Binary alloy on the hcp lattice, with V₁, V₁′ and W

The infinite hcp lattice consists of the integer points (x, y, z) with x − y ≡ 0 mod 3 for even z and x − y ≡ 1 mod 3 for odd z, with metric R² = x² + xy + y² + 2z². Each site has an occupation n = 0 or 1, and H = Σ V nᵢnⱼ + Σ W nᵢnⱼnₖ, counting each pair once, with couplings labelled by symmetry class. A solute atom has n = 1, and a host atom n = 0. W acts on every image of the equilateral triangle (0,0,0), (1,1,0), (−1,2,0) (1 per site).

class | R² | example | pairs per site
1 | 3 | (0,0,0) to (1,1,0), Δz = 0 | 3
1′ | 3 | (0,0,0) to (1,0,1), Δz = ±1 | 3

Bound the least energy per site E₀ at each concentration θ from 0 to 1, for (V₁, V₁′, W) = (5, 4, 2), (5, 4, −1), (3, 3, 1), (5, −3, 1), (8, −8, −1), (−20, 21, −10) and (8, 5, −4).

With spatial averages θ = ⟨n⟩, P = ⟨nᵢnⱼ⟩ and T = ⟨nᵢnⱼnₖ⟩, the energy per site is E = 3V₁P₁ + 3V₁′P₁′ + WT. An inequality that holds in every state of a small cluster can be averaged over all the cluster's symmetry images. That makes it a linear constraint on these moments in any configuration, periodic or not. Below, a, b, c, … are the values on a cluster's sites, in order, and brackets give the classes of their pairs. Coexisting domains of two structures attain the chord between their points (θ, E). Kanamori's method proves a chord to be E₀ by writing E minus the chord as a sum of nonnegative terms.

For (5, 4, 2), E = 15P₁ + 12P₁′ + 2T. A search of periodic cells suggests these structures, with moments (θ, P₁, P₁′, T):
I: the pure host; (0, 0, 0, 0); E = 0
II: solute atoms only at (0,0,0), (0,2,1), with periods (0,0,2), (2,2,0), (−2,4,0) (8-site cell, D0₁₉ order); (1/4, 0, 0, 0); E = 0
III: solute atoms only where x ≡ 0 mod 3 (6-site cell, space group Cmcm); (1/3, 0, 1/9, 0); E = 4/3
IV: solute atoms only where x + y ≡ 0 mod 2 (4-site cell, B19 order); (1/2, 1/6, 1/6, 0); E = 9/2
V: host atoms only where x + y ≡ 0 mod 3 (6-site cell, space group Cmcm); (2/3, 1/3, 4/9, 0); E = 31/3
VI: host atoms only at (0,0,0), (0,2,1), with periods (0,0,2), (2,2,0), (−2,4,0) (8-site cell, D0₁₉ order); (3/4, 1/2, 1/2, 1/4); E = 14
VII: the pure solute; (1, 1, 1, 1); E = 29

Chord I–II is exact, as E = 15P₁ + 12P₁′ + 2T ≥ 0.
On the regular tetrahedron a (2,−1,0), b (0,0,0), c (1,1,0), d (1,0,1) [ab, ac, bc in class 1; ad, bd, cd in 1′], the integer N = a+b+c+d has ⟨N⟩ = 4θ and ⟨N²⟩ = 4θ + 6P₁ + 6P₁′, so (N−1)(N−2) ≥ 0 gives L₁ = 1 − 4θ + 3P₁ + 3P₁′ ≥ 0.
Chord II–III is exact, as E − (16θ − 4) = 4L₁ + 3P₁ + 2T ≥ 0.
On the equilateral triangle a (0,0,0), b (1,1,0), c (−1,2,0) [all pairs in class 1], (a+b+c−1)(a+b+c−2) ≥ 0 gives L₂ = 1 − 3θ + 3P₁ ≥ 0.
Chord III–IV is exact, as E − (19θ − 5) = 4L₁ + L₂ + 2T ≥ 0.
On the sites of L₁, N = a+b+c+d has ⟨N⟩ = 4θ and ⟨N²⟩ = 4θ + 6P₁ + 6P₁′, so (N−2)(N−3) ≥ 0 gives L₃ = 3 − 8θ + 3P₁ + 3P₁′ ≥ 0.
Chord IV–V is exact, as E − (35θ − 13) = L₂ + 4L₃ + 2T ≥ 0.
On (0,0,0), (1,1,0) [in class 1], L₄ = ⟨(1−a)(1−b)⟩ = 1 − 2θ + P₁ ≥ 0.
On (0,0,0), (1,1,0), (−1,2,0) [all pairs in class 1; abc in T], ⟨a(1−b)(1−c) + b(1−a)(1−c) + c(1−a)(1−b)⟩ = 3θ − 6P₁ + 3T, so L₅ = θ − 2P₁ + T ≥ 0.
Chord V–VI is exact, as E − (44θ − 19) = 4L₃ + 7L₄ + 2L₅ ≥ 0.
On (0,0,0), (1,0,1) [in class 1′], L₆ = ⟨(1−a)(1−b)⟩ = 1 − 2θ + P₁′ ≥ 0.
Chord VI–VII is exact, as E − (60θ − 31) = 19L₄ + 2L₅ + 12L₆ ≥ 0.

The formation energies E − 29θ are −29/4 (II), −25/3 (III), −10 (IV), −9 (V) and −31/4 (VI). A linear program at fixed θ also bounds E₀, starting from the range that the one-site moment leaves each term alone (Fréchet's inequalities). The table gives its bound at the θ of II, III, IV, V and VI as larger clusters are admitted, and the worst gap there, relative to the 5/2 by which IV beats a random arrangement with the same θ, which has E = 7.

θ | 1/4 | 1/3 | 1/2 | 2/3 | 3/4 | gap
each term alone (Fréchet) | 0 | 0 | 0 | 9 | 14 | 180%
plus L on ≤ 3 sites | 0 | 0 | 5/2 | 9 | 14 | 80%
plus L on ≤ 4 sites | 0 | 4/3 | 9/2 | 31/3 | 14 | 0

For (5, 4, −1), E = 15P₁ + 12P₁′ − T. The candidates are:
I: θ = 0, E = 0
II: θ = 1/4, E = 0
III: θ = 1/3, E = 4/3
IV: θ = 1/2, E = 9/2
VI: θ = 3/4, E = 53/4
VII: θ = 1, E = 26

On the sites of L₅, ⟨ab(1−c) + ac(1−b) + bc(1−a)⟩ = 3P₁ − 3T, so L₇ = P₁ − T ≥ 0.
Chord I–II is exact, as E = L₇ + 14P₁ + 12P₁′ ≥ 0.
Chord II–III is exact, as E − (16θ − 4) = 4L₁ + L₇ + 2P₁ ≥ 0.
On the sites of L₅, L₈ = ⟨(1−a)(1−b)(1−c)⟩ = 1 − 3θ + 3P₁ − T ≥ 0.
Chord III–IV is exact, as E − (19θ − 5) = 4L₁ + L₈ ≥ 0.
Chord IV–VI is exact, as E − (35θ − 13) = 4L₃ + L₈ ≥ 0.
Chord VI–VII is exact, as E − (51θ − 25) = 12L₄ + 12L₆ + L₈ ≥ 0.
The formation energies E − 26θ are −13/2 (II), −22/3 (III), −17/2 (IV) and −25/4 (VI). At θ = 1/2 the linear program's bound, with Fréchet's inequalities always kept, drops from 9/2 to 13/3 without L₈. No other single L matters there.

For (3, 3, 1), E = 9P₁ + 9P₁′ + T. The candidates are:
I: θ = 0, E = 0
II: θ = 1/4, E = 0
IV: θ = 1/2, E = 3
V: θ = 2/3, E = 7
VI: θ = 3/4, E = 37/4
VII: θ = 1, E = 19

Chord I–II is exact, as E = 9P₁ + 9P₁′ + T ≥ 0.
Chord II–IV is exact, as E − (12θ − 3) = 3L₁ + T ≥ 0.
Chord IV–V is exact, as E − (24θ − 9) = 3L₃ + T ≥ 0.
Chord V–VI is exact, as E − (27θ − 11) = 3L₃ + 2L₄ + L₅ ≥ 0.
Chord VI–VII is exact, as E − (39θ − 20) = 11L₄ + L₅ + 9L₆ ≥ 0.
The formation energies E − 19θ are −19/4 (II), −13/2 (IV), −17/3 (V) and −5 (VI).

For (5, −3, 1), E = 15P₁ − 9P₁′ + T. The candidates are:
I: θ = 0, E = 0
III: θ = 1/3, E = −1
VIII: solute atoms only where x + y + z ≡ 0 mod 2 (4-site cell, space group Pmmn); (1/2, 1/6, 1/3, 0); E = −1/2
V: θ = 2/3, E = 1
VII: θ = 1, E = 7

On the sites of L₁, N = a+b+c−d has ⟨N⟩ = 2θ and ⟨N²⟩ = 4θ + 6P₁ − 6P₁′, so N(N−1) ≥ 0 gives L₉ = θ + 3P₁ − 3P₁′ ≥ 0.
Chord I–III is exact, as E + 3θ = 3L₉ + 6P₁ + T ≥ 0.
Chord III–VIII is exact, as E − (3θ − 2) = 2L₂ + 3L₉ + T ≥ 0.
On the sites of L₁, N = a+b+c−d has ⟨N⟩ = 2θ and ⟨N²⟩ = 4θ + 6P₁ − 6P₁′, so (N−1)(N−2) ≥ 0 gives L₁₀ = 1 − θ + 3P₁ − 3P₁′ ≥ 0.
Chord VIII–V is exact, as E − (9θ − 5) = 2L₂ + 3L₁₀ + T ≥ 0.
Chord V–VII is exact, as E − (18θ − 11) = 8L₄ + L₅ + 3L₁₀ ≥ 0.
The formation energies E − 7θ are −10/3 (III), −4 (VIII) and −11/3 (V).

For (8, −8, −1), E = 24P₁ − 24P₁′ − T. The candidates are:
I: θ = 0, E = 0
IX: solute atoms only where 2x − 4y + 7z ≡ 0, 1, 2, 3, 6, 11 mod 14 (14-site cell, space group P6₃/m); (3/7, 1/7, 2/7, 1/7); E = −25/7
VIII: θ = 1/2, E = −4
VII: θ = 1, E = −1

On (0,0,0), (1,1,0), (1,0,1) [ab in 1; ac, bc in 1′], (a+b−c)(a+b−c−1) ≥ 0 gives L₁₁ = θ + P₁ − 2P₁′ ≥ 0.
Chord I–IX is exact, as E + (25/3)θ = L₇ + (22/3)L₉ + L₁₁ ≥ 0.
Chord IX–VIII is exact, as E − (−6θ − 1) = L₈ + 6L₉ + 3L₁₁ ≥ 0.
Chord VIII–VII is exact, as E − (6θ − 7) = L₈ + 6L₁₀ + 3L₁₁ ≥ 0.
The formation energies E + θ are −22/7 (IX) and −7/2 (VIII). At θ = 1/2 the linear program's bound drops from −4 to −25/6 without L₈ and −13/3 without L₁₁. No other single L matters there.

For (−20, 21, −10), E = −60P₁ + 63P₁′ − 10T. The candidates are:
I: θ = 0, E = 0
X: solute atoms only where z ≡ 1 mod 2 (2-site cell, space group P-6m2); (1/2, 1/2, 0, 1/2); E = −35
VII: θ = 1, E = −7

Chord I–X is exact, as E + 70θ = 70L₅ + 80L₇ + 63P₁′ ≥ 0.
Chord X–VII is exact, as E − (56θ − 63) = 70L₅ + 63L₆ + 80L₇ ≥ 0.

For (8, 5, −4), E = 24P₁ + 15P₁′ − 4T. The candidates are:
I: θ = 0, E = 0
II: θ = 1/4, E = 0
III: θ = 1/3, E = 5/3
IV: θ = 1/2, E = 13/2
XI: host atoms only where x − y ≡ 0, 4 mod 9 (6-site cell, space group Cmcm); (2/3, 4/9, 1/3, 1/3); E = 43/3
VI: θ = 3/4, E = 37/2
VII: θ = 1, E = 35

Chord I–II is exact, as E = 4L₇ + 20P₁ + 15P₁′ ≥ 0.
Chord II–III is exact, as E − (20θ − 5) = 5L₁ + 4L₇ + 5P₁ ≥ 0.
On a (2,−1,0), b (0,0,0), c (−2,1,0), d (1,1,0), e (−1,2,0), f (0,3,0), g (1,0,1), k (−1,1,1), l (0,2,1), add these lines, whose means follow the arrows:
  −(a + c + f) − 2(b + d + e + g + k + l) → −15θ
  ab + ad + bc + bd + be + ce + de + df + ef + gk + gl + kl → 12P₁
  ag + bg + bk + ck + dg + dl + ek + el + fl → 9P₁′
  −(bde + gkl) → −2T
Over 2⁹ states the least sum is −4, so L₁₂ = 4 − 15θ + 12P₁ + 9P₁′ − 2T ≥ 0.
Chord III–IV is exact, as E − (29θ − 8) = 2L₁ + 2L₈ + L₁₂ ≥ 0.
On the regular octahedron a (0,0,0), b (1,1,0), c (−1,2,0), d (1,0,1), e (−1,1,1), f (0,2,1), add:
  −2(a + b + c + d + e + f) → −12θ
  ab + ac + bc + de + df + ef → 6P₁
  ad + ae + bd + bf + ce + cf → 6P₁′
  −(abc + def) → −2T
Over 2⁶ states the least sum is −4, so L₁₃ = 2 − 6θ + 3P₁ + 3P₁′ − T ≥ 0.
Chord IV–XI is exact, as E − (47θ − 17) = 4L₃ + 3L₈ + L₁₃ ≥ 0.
Chord XI–VI is exact, as E − (50θ − 19) = 4L₃ + 3L₆ + 4L₈ ≥ 0.
Chord VI–VII is exact, as E − (66θ − 31) = 12L₄ + 15L₆ + 4L₈ ≥ 0.
The formation energies E − 35θ are −35/4 (II), −10 (III), −11 (IV), −9 (XI) and −31/4 (VI).

The searches whose results were kept took 1 s.